A spin-1 Coulomb problem with Rashba coupling, in a Zeeman field

In effective atomic units, H = ½p² + ½(S_xp_y − S_yp_x) − 2S_z − 1/r, with spin-1 matrices S. Enclose E, the lowest level with J_z = L_z + S_z = 1, in the 2D continuum.

Bounds, including intermediate ones, are rounded outwards (lower ones down, upper ones up), and each ε up to which W ≥ 0 is proved is rounded down. Gaps and percentages come from the printed numbers.

Without the attraction, H₀ has the lowest band ½p² − √((½p_y)² + (½p_x)² + 2²). At its minimum the spin lies along the field, and the energy is E₀ = −2.

Absorbing the coupling into a matrix gauge field costs at most (0.25 + 0.25)/2, so the diamagnetic inequality gives E ≥ −2 − 0.25 − 2 = −4.25. Giving 0.445p² to the attraction puts its lowest level in this sector, n = 1/2, at −2/0.89. Then the band of H₀ − 0.445p² starts at −0.5²/0.22 − 0.11·2²/0.5 ≥ −2.017. Together, E ≥ −4.265. From above, the trial function e^(−λr) with n, m, spin = 1/2, 0, +1 has ⟨H⟩ = 0.5λ² − 2λ − 2, and λ = 2 gives E ≤ −4.

To prove E ≥ ε, show that H − ε has no negative eigenvalue. For a share t of the kinetic energy, write H − ε = [t(p² + λ²)/2 − 1/r] + W. The bracket is diagonal in the Sturmians, which are Coulomb functions with the common exponent λ and ⟨1/r⟩ = 1. Its entries are tλn − 1, with n = radial nodes + |m| + ½, so only the first few are negative. If W ≥ 0, then W ≥ WP(PWP)⁻¹PW for any projector P (Aronszajn), and with P on a few Sturmians that leaves a finite matrix. For one function φ, with w = ⟨s, Wφ⟩ on each Sturmian s, the determinant changes sign, so that one negative eigenvalue is lifted, if ⟨φ, Wφ⟩ + Σw²/(tλn − 1) < 0. Sturmians left out of a table have w = 0.

Take t = 0.863, λ = 2.2 and ε = −4.09. Then the band of H₀ − 0.4315p² starts at −2. That is at least ε + tλ²/2 = −2.00154, so W ≥ 0. For the single Sturmian φ with n, m, spin = 1/2, 0, +1,
  Wφ = [0.1507/r + 1.67 + ½(S_xp_y − S_yp_x) − 2S_z]φ.
The table has each operator's element between s and φ at λ = 1. By scaling, w is their sum with the weights 1.67/2.2 ≈ 0.75909, 0.5 and −2/2.2 ≈ −0.90909, plus 0.1507 for s = φ.
s (n, m, spin) | overlap | S_xp_y − S_yp_x | S_z | w | tλn − 1 | w²/(tλn − 1)
1/2, 0, +1 | 1/2 | 0 | 1/2 | 0.075700 | −0.0507 | −0.11303
3/2, 0, +1 | −1/2 | 0 | −1/2 | 0.075000 | 1.8479 | 0.0030440
3/2, 1, 0 | 0 | 1/2 | 0 | 0.25000 | 1.8479 | 0.033822
The last column and ⟨φ, Wφ⟩ = 0.075700 add up to −4.6e-4 < 0. That lifts the bracket's only negative entry, so E ≥ −4.09.

A mixture φ = Σ c·s does better, at t = 0.66, λ = 2.5 and ε = −4.08. Then the band of H₀ − 0.33p² starts at −2. That covers ε + tλ²/2 = −2.0175. With ⟨X⟩ for ⟨s, Xφ⟩ at λ = 2.5,
  w = ⟨s, Wφ⟩ = 0.85·n·c + 0.955⟨1⟩ + 0.5⟨S_xp_y − S_yp_x⟩ − 2⟨S_z⟩.
s (n, m, spin) | c | ⟨1⟩ | ⟨S_xp_y − S_yp_x⟩ | ⟨S_z⟩ | w | tλn − 1 | w²/(tλn − 1)
1/2, 0, +1 | 15 | 3.200 | −0.5000 | 3.200 | 2.781 | −0.175 | −44.19
3/2, 0, +1 | −1 | −3.600 | 0 | −3.600 | 2.487 | 1.475 | 4.193
3/2, 1, 0 | −1 | −0.6000 | 7.500 | 0 | 1.902 | 1.475 | 2.453
5/2, 0, +1 | 0 | 0.4000 | 0.5000 | 0.4000 | −0.1680 | 3.125 | 0.0090
5/2, 1, 0 | 0 | 0.3464 | −0.8660 | 0 | −0.1022 | 3.125 | 0.0033
5/2, 2, −1 | 0 | 0 | −1.2247 | 0 | −0.6124 | 3.125 | 0.12
Here Σ cw = 37.33 and the last column sums to −37.41. Their total is negative, so E ≥ −4.08.

Now P takes all Sturmians with n ≤ N. The upper bound is Rayleigh–Ritz's in the same shells, with its own λ, and both are checked in interval arithmetic.
N | functions | λ | t | lower | upper | gap/binding | seconds, given λ
1/2 | 1 | 2.2 | 0.863 | −4.090 | −4.000 | 0.043 | 0.01
3/2 | 3 | 2.1 | 0.905 | −4.07612 | −4.0741 | 9.7e-4 | 0.01
5/2 | 6 | 2.6 | 0.61 | −4.0752954 | −4.075277 | 8.9e-6 | 0.009
9/2 | 12 | 2.6 | 0.61 | −4.0752895740 | −4.0752895714 | 1.3e-9 | 0.009
The binding energy obeys 2.0752895714 ≤ E₀ − E ≤ 2.0752895740, and relative gaps use its lower end. The earlier lower bounds fall short of the best upper one by 8.4% (diamagnetic inequality), 9.1% (shared kinetic energy), 0.71% (one-function projection) and 0.23% (mixture).

Perturbation theory from −2 adds −2 at first order, and −0.125 (|m| = 1) at second order. Its total, −4.1250, is below the best lower bound by 2.4% of the binding energy.

At N = 3/2 and λ = 2.1, a small t leaves more Sturmians with tλn < 1, and a large t makes W ≥ 0 fail sooner:
t | 1/(tλ) | W ≥ 0 is proved up to ε = | lower
0.09 | 5.29 | −2.199 | none found
0.2 | 2.38 | −2.441 | none found
0.5 | 0.952 | −3.103 | −4.0833
0.905 | 0.526 | −4.072 | −4.07612
0.95 | 0.501 | −4.995 | −4.996

The best Ritz function's moments (uncertified), with the first trial's in brackets, are ⟨1/r⟩ ≈ 4.06 (4.00), ⟨r⟩ ≈ 0.490 (0.500), ⟨S_xp_y − S_yp_x⟩ ≈ −0.306 (0) and ⟨S_z⟩ ≈ 0.985 (1.00). The weights of abs(m) = 0 and 1 are 0.9855 and 0.0144, with the rest at higher abs(m).

Other levels, bounded the same way:
sector | level | lower | upper | level − E ≥ | ≤
J_z = 0 | 1 | −2.4877 | −2.4876 | 1.5875 | 1.5877
J_z = 2 | 1 | −2.2483 | −2.2482 | 1.8269 | 1.8271
J_z = −1 | 1 | −2.0926 | −2.0925 | 1.9826 | 1.9828

Varying the Zeeman field:
Zeeman field | E₀ | binding at least | at most
0 | −0.125 | 2.0027 | 2.0028
1 | −1 | 2.0939 | 2.0940
2 | −2 | 2.0752 | 2.0753
4 | −4 | 2.0547 | 2.0548
8 | −8 | 2.0360 | 2.0361
So the binding energy isn't monotonic in it.